Ten impenetrable particles of unequal masses

Point particles of masses 1, 4, 4, 1, 1, 1, 1, 4, 4 and 4 keep that order in a hard box of length 1. H = −Σ(1/mᵢ)∂ᵢ², and ψ vanishes at every contact, so this is a billiard in a 10-simplex. Bound its ground energy E, in units of π².

Bounds are rounded outwards (lower ones down, upper ones up). Percentages come from the printed bounds.

Equal masses m are free fermions with E = 385/m, and adding mass lowers E, so 385/4 ≤ E ≤ 385.

Let s₀, …, s₁₀ be the gaps. Their product φ is positive, and its local energy Hφ/φ, whose minimum is a lower bound (Barta), is 2/(s₀s₁) + 1/(2s₁s₂) + 1/(2s₂s₃) + 2/(s₃s₄) + 2/(s₄s₅) + 2/(s₅s₆) + 2/(s₆s₇) + 1/(2s₇s₈) + 1/(2s₈s₉) + 1/(2s₉s₁₀). Apply AM–GM with the weights (8, 3, 3, 6, 5, 5, 6, 3, 3, 5)/47. The resulting monomial is least at s = (8, 11, 6, 9, 11, 10, 11, 9, 6, 8, 5)/94, so π²E ≥ 8×47³/(5¹⁵·6²⁴·8²⁴·9¹⁸·10¹⁰·11³³·12¹²·20⁵)^(1/47), or E ≥ 131.8.

Dropping the kinetic energy of every (k + 1)-th particle turns it into a wall that may stand anywhere. A block between walls costs e/length², and by Hölder the blocks together cost at least (Σ∛e)³. Unequal blocks are triangles and tetrahedra, certified by finite elements. Their e and all cube roots are rounded down.

k | frozen particles | blocks' masses and e | cost
1 | 1, 3, 5, 7, 9 | (4) 1/4; (1) 1; (1) 1; (4) 1/4; (4) 1/4 | (0.629 + 1 + 1 + 0.629 + 0.629)³ ≥ 58.72
1 | 2, 4, 6, 8, 10 | (1) 1; (4) 1/4; (1) 1; (1) 1; (4) 1/4 | (1 + 0.629 + 1 + 1 + 0.629)³ ≥ 77.19
2 | 1, 4, 7, 10 | (4, 4) 5/4; (1, 1) 5; (4, 4) 5/4 | (1.077 + 1.709 + 1.077)³ ≥ 57.64
2 | 2, 5, 8 | (1) 1; (4, 1) 2.812; (1, 1) 5; (4, 4) 5/4 | (1 + 1.411 + 1.709 + 1.077)³ ≥ 140.3
2 | 3, 6, 9 | (1, 4) 2.812; (1, 1) 5; (1, 4) 2.812; (4) 1/4 | (1.411 + 1.709 + 1.411 + 0.629)³ ≥ 137.3
3 | 1, 5, 9 | (4, 4, 1) 6.327; (1, 1, 4) 9.474; (4) 1/4 | (1.849 + 2.115 + 0.629)³ ≥ 96.89
3 | 2, 6, 10 | (1) 1; (4, 1, 1) 9.474; (1, 4, 4) 6.327 | (1 + 2.115 + 1.849)³ ≥ 122.3
3 | 3, 7 | (1, 4) 2.812; (1, 1, 1) 14; (4, 4, 4) 7/2 | (1.411 + 2.410 + 1.518)³ ≥ 152.1
3 | 4, 8 | (1, 4, 4) 6.327; (1, 1, 1) 14; (4, 4) 5/4 | (1.849 + 2.410 + 1.077)³ ≥ 151.9

Each particle moves in k of its k + 1 rows, so E ≥ 58.72 + 77.19 ≥ 135.9, E ≥ (57.64 + 140.3 + 137.3)/2 ≥ 167.6 and E ≥ (96.89 + 122.3 + 152.1 + 151.9)/3 ≥ 174.3. From above, try Πsᵃ, with a power a for each gap.

gap | adjacent Σ1/m | a | Σ(1/m)/(2a − 1) | mean s
s₀ | 1 | 3/2 | 1/2 | 4/43 = 0.093
s₁ | 1 + 1/4 = 5/4 | 3/2 | 5/8 | 4/43 = 0.093
s₂ | 1/4 + 1/4 = 1/2 | 5/4 | 1/3 | 3.5/43 = 0.081
s₃ | 1/4 + 1 = 5/4 | 3/2 | 5/8 | 4/43 = 0.093
s₄ | 1 + 1 = 2 | 7/4 | 4/5 | 4.5/43 = 0.105
s₅ | 1 + 1 = 2 | 7/4 | 4/5 | 4.5/43 = 0.105
s₆ | 1 + 1 = 2 | 7/4 | 4/5 | 4.5/43 = 0.105
s₇ | 1 + 1/4 = 5/4 | 3/2 | 5/8 | 4/43 = 0.093
s₈ | 1/4 + 1/4 = 1/2 | 5/4 | 1/3 | 3.5/43 = 0.081
s₉ | 1/4 + 1/4 = 1/2 | 5/4 | 1/3 | 3.5/43 = 0.081
s₁₀ | 1/4 | 1 | 1/4 | 3/43 = 0.070

With Σ(2a + 1) = 43 and the fourth column's sum, Dirichlet's integral gives π²E ≤ 42×41×(241/40)/4. A polynomial factor improves on it:

degree | terms | E ≤ | excess over 174.3 | time
0 | 1 | 262.9 | 51% | 8 ms
1 | 11 | 254.1 | 46% | 8 ms
2 | 66 | 238.6 | 37% | 20 ms
3 | 286 | 230.8 | 32% | 0.2 s

So 174.3 ≤ E ≤ 230.8, where the lower bound is that of k = 3. The last trial state has the mean gaps (0.089, 0.095, 0.073, 0.097, 0.114, 0.115, 0.114, 0.097, 0.073, 0.073, 0.060).